Weighted cluster bounds for the extended Hubbard model of polyfuran

An infinite chain of C4H2O units is modelled by one π orbital on each of the sites A, B, C, D (carbon); E (two-coordinate oxygen). Each cell's bonds, with the far end's cell offset in brackets, are of four types:
  α: A–B, C–D, with t = 2.6
  β: B–C, with t = 2.2
  γ: D–A(1), with t = 2.2
  δ: A–E, D–E, with t = 1.8
Coordination numbers are 3 for A and D, and 2 for B, C and E.

  H = Σ_bonds [−t T_ij + V q_i q_j] + Σ_sites [(U/2) q_i² + ε q_i],

with T_ij = Σ_σ (c†_iσ c_jσ + h.c.) and q_i = n_i − Z_i. Here V = 3 and U = 8; ε = 0, Z = 1 on A, B, C and D; ε = −2, Z = 2 on E. Energies are in eV. There is n = 1 electron per site (the neutral chain has 6 per cell, so it is doped), and e is the ground-state energy per site. How well do clusters of 2 to 7 sites bound e from below?

Bounds are rounded outwards (lower ones down, upper ones up), and levels are rounded down unless marked “about”. Unless stated otherwise, gaps and percentages come from the printed numbers.

Single bonds. Sharing each site's terms equally among its bonds writes H − μ Σ q_i, with μ = −7, as a sum of two-site operators h.
  α, 2 per cell (1 = A, 2 = B): h = −2.6 T_12 + 3 q_1 q_2 + (4/3) q_1² + 2 q_2² + (7/3) q_1 + 3.5 q_2. With N = 0 to 4 electrons the lowest levels are 0.5, −1.25 − 0.05√2729 ≥ −3.8620, −5.1575, 1.8264 and 73/6.
  β, 1 per cell (1 = B, 2 = C): h = −2.2 T_12 + 3 q_1 q_2 + 2(q_1² + q_2²) + 3.5(q_1 + q_2). The levels are 0, −3.7, 0.5 − 0.1√1961 ≥ −3.9284, 3.3 and 14.
  γ, 1 per cell (1 = D, 2 = A): h = −2.2 T_12 + 3 q_1 q_2 + (4/3)(q_1² + q_2²) + (7/3)(q_1 + q_2). The levels are 1, −3.2, −4.5699, 22/15 and 31/3.
  δ, 2 per cell (1 = A, 2 = E): h = −1.8 T_12 + 3 q_1 q_2 + (4/3) q_1² + 2 q_2² + (7/3) q_1 + 2.5 q_2. The levels are 8, 0.3, −4.0242, −1.7186 and 11/3.
A cell has ⟨Σ q_i⟩ = −1, so e ≥ [2 × (−5.1575) − 3.9284 − 4.5699 + 2 × (−4.0242) + 7]/5 ≥ −3.9724.

Upper bounds come from trial states. Uncorrelated sites, filled at random so as to minimize just the on-site terms, have energy 0.95. A Hartree–Fock state in a doubled cell (local spins up to 0.20, hardly any net spin) gives e ≤ −1.1170. Matrix-product states of bond dimension 16, 40 and 100 give e ≤ −1.2320, −1.2678 and −1.2758. A gap is the distance from a lower bound to −1.2758, relative to the energy 0.95 + 1.2758 = 2.2258 gained over the uncorrelated sites.

Anderson's clusters. Averaging a ground state over the lattice's symmetries keeps its energy and gives equivalent terms equal means. The equivalent sites are A ~ D and B ~ C. So if a cluster operator h has the same total coefficient, for each type of term, as one cell of H − μ Σ q_i, then 5e + μ = ⟨h⟩, which is at least the lowest level λ of h over all sectors of particle number and Sᶻ. Each bound has its own best μ, and a cluster's means refer to a mixture of the lowest states of h with the right density. Several clusters (I, II, …) may share h, and then their λ add. In equal sharing, each of them counts once for every symmetric copy that it has per cell. The table gives the lower bound on e when each total is shared equally, and when the shares are optimized. Sites are named by position, so B1 is site B of cell 1.
row | sites | shape | bonds | largest sector | equal weights | optimized | gap | seconds
(a) | A0 B0 C0; D0 E0 A1; C0 D0 A1 | path; path; path | 1α 1β; 1γ 1δ; 1α 1γ | 9 | −2.6464 | −2.3650 | 49% | 0.4
(b) | A0 B0 C0; D0 E0 A1; A0 D0 E0 | path; path; path | 1α 1β; 1γ 1δ; 2δ | 9 | −2.6949 | −2.3580 | 49% | 0.5
(c) | C0 D0 E0 A1; A0 B0 C0 D0; A0 B0 D0 E0 | star; path; path | 1α 1γ 1δ; 2α 1β; 1α 2δ | 36 | −2.3752 | −1.7563 | 22% | 0.8
(d) | B0 C0 D0 E0 A1; A0 B0 C0 D0 E0 | tree; 5-ring | 1α 1β 1γ 1δ; 2α 1β 2δ | 100 | −1.8269 | −1.5749 | 13% | 0.9
(e) | A0 B0 C0 D0 E0 A1 | 5-ring, one dangling site | 2α 1β 1γ 2δ | 400 | −1.7502 | −1.5121 | 11% | 0.9
(f) | A0 B0 C0 D0 E0 A1 B1 | 5-ring, two dangling sites | 3α 1β 1γ 2δ | 1225 | −1.6553 | −1.4510 | 7.9% | 3
(g) | D0 A1 B1 C1 D1 E1 A2 | 5-ring, two dangling sites | 2α 1β 2γ 2δ | 1225 | −1.6593 | −1.4149 | 6.2% | 1
Optimized, (d) with 5 sites beats every equal-weight row.

Number the sites as listed, from 1. Row (b) has bonds α 12, β 23 in I, γ 13, δ 12 in II and δ 13 23 in III. Its optimized weights, at μ = −4.3, round to
  h on I = −5.2 T_12 − 2.2 T_23 + 2.19 q_1² + 7.71 q_2² + 0.29 q_3² + 6 q_1 q_2 + 3 q_2 q_3 + 3.92 q_1 + 8.16 q_2 + 0.44 q_3.
  h on II = −2.2 T_13 − 2.24 T_12 + 4.05 q_1² + 1.15 q_3² + 1.23 q_2² + 3 q_1 q_3 + 3.16 q_1 q_2 + 0.29 q_2 + 2.26 q_1 + 1.14 q_3.
  h on III = −1.36(T_13 + T_23)/2 + 0.61(q_1² + q_2²)/2 + 2.77 q_3² + 2.84(q_1 q_3 + q_2 q_3)/2 + 2.01 q_3 + 1.28(q_1 + q_2)/2.
With 0, 1, 2, … electrons the lowest levels are about 6.67, −5.72, −10.182, −10.176, −10.07, 4.80, 31.71 on I; 15.46, 2.99, −3.81, −4.604, −4.604, 0.82, 11.60 on II; 12.07, 2.79, −1.301, −1.306, −1.308, −0.74, 1.89 on III. The proved minima give e ≥ [−10.1825 − 4.6044 − 1.3082 + 4.3]/5 ≥ −2.3591. A separate certificate, not shown, has less rounded coefficients, and its own minima over all particle numbers give −2.3580.

Row (e) has bonds α 12 34, β 23, γ 46, δ 15 45. Its optimized weights, at μ = −5.27, round to
  h = −1.25 T_12 − 3.95 T_34 − 2.2 T_23 − 2.2 T_46 − 1.05 T_15 − 2.55 T_45 + 0.99 q_1² + 6.04 q_4² + 0.97 q_6² + 3.21 q_2² + 4.79 q_3² + 4 q_5² + 1.84 q_1 q_2 + 4.16 q_3 q_4 + 3 q_2 q_3 + 3 q_4 q_6 + 1.57 q_1 q_5 + 4.43 q_4 q_5 + 3.27 q_5 + 2.06 q_1 + 6.83 q_4 + 1.65 q_6 + 4.5 q_2 + 6.04 q_3.
The levels are about 28.38, 9.84, −2.67, −8.29, −11.25, −12.824, −12.831, −11.27, −8.81, −2.15, 8.24, 25.44, 49.08. The proved minimum gives e ≥ [−12.8315 + 5.27]/5 = −1.5123. A separate certificate with less rounded coefficients gives −1.5121.

Row (g) has bonds α 23 45, β 34, γ 12 57, δ 26 56. In its certificate, at μ = −4.64, h is the sum over rows of the coefficient times the average of the operators.
operators | equal share | mean at equal shares (uncertified) | optimized coefficient, rounded
q_i² on A and D, total 8:
  q_1², q_7² | 1/2 | 0.52 | 0.71
  q_2², q_5² | 1/2 | 0.49 | 7.29
q_i on A and D, total 9.28:
  q_1, q_7 | 1/2 | −0.50 | 1.03
  q_2, q_5 | 1/2 | 0.15 | 8.25
The terms that leave no choice add −5.2(T_23 + T_45)/2 − 2.2 T_34 − 2.2(T_12 + T_57)/2 − 3.6(T_26 + T_56)/2 + 8(q_3² + q_4²)/2 + 4 q_6² + 6(q_2 q_3 + q_4 q_5)/2 + 3 q_3 q_4 + 3(q_1 q_2 + q_5 q_7)/2 + 6(q_2 q_6 + q_5 q_6)/2 + 2.64 q_6 + 9.28(q_3 + q_4)/2.
The levels are about 32.16, 15.65, 3.97, −3.45, −8.32, −10.74, −11.713, −11.715, −11.56, −9.89, −7.06, 2.08, 13.57, 28.53, 46.56. The proved minimum gives e ≥ [−11.7147 + 4.64]/5 ≥ −1.4150. A separate certificate with less rounded coefficients gives −1.4149. Equal weights let ⟨q_2⟩ exceed ⟨q_1⟩ by 0.65, and the optimum brings both to about −0.20.

Reweighting (g) gains 0.2444, or 64% of its gap at equal weights. By the unrounded bounds of separate runs, reweighting only q_i gives 67% of that gain and only q_i² gives 1%.

The gap 0.1391 of (g) splits among the terms of H by the difference of their uncertified means:
term | coefficient per site | mean in the bound | in the best trial state | part of the gap
T_ij on α bonds | −1.04 | 1.1252 | 1.0635 | 0.0642
T_ij on β bonds | −0.44 | 1.0987 | 1.1727 | −0.0326
T_ij on γ bonds | −0.44 | 1.1550 | 0.9948 | 0.0705
T_ij on δ bonds | −0.72 | 0.6975 | 0.6683 | 0.0210
q_i² on A and D | 1.6 | 0.4411 | 0.4362 | −0.0078
q_i² on B and C | 1.6 | 0.4042 | 0.4043 | 0.0002
q_i² on E | 0.8 | 0.2133 | 0.2078 | −0.0044
q_i q_j on α bonds | 1.2 | −0.1300 | −0.1202 | 0.0118
q_i q_j on β bonds | 0.6 | −0.1214 | −0.1343 | −0.0077
q_i q_j on γ bonds | 0.6 | −0.1397 | −0.1081 | 0.0190
q_i q_j on δ bonds | 1.2 | −0.0355 | −0.0300 | 0.0066
q_i on E | −0.4 | −0.2036 | −0.1993 | −0.0017

Result: −1.4149 ≤ e ≤ −1.2758 eV, a gap of 6.2%. The lower bound comes from the separate certificate for row (g). The best mean-field energy found, −1.1170, is too high by 0.1588 to 0.2979.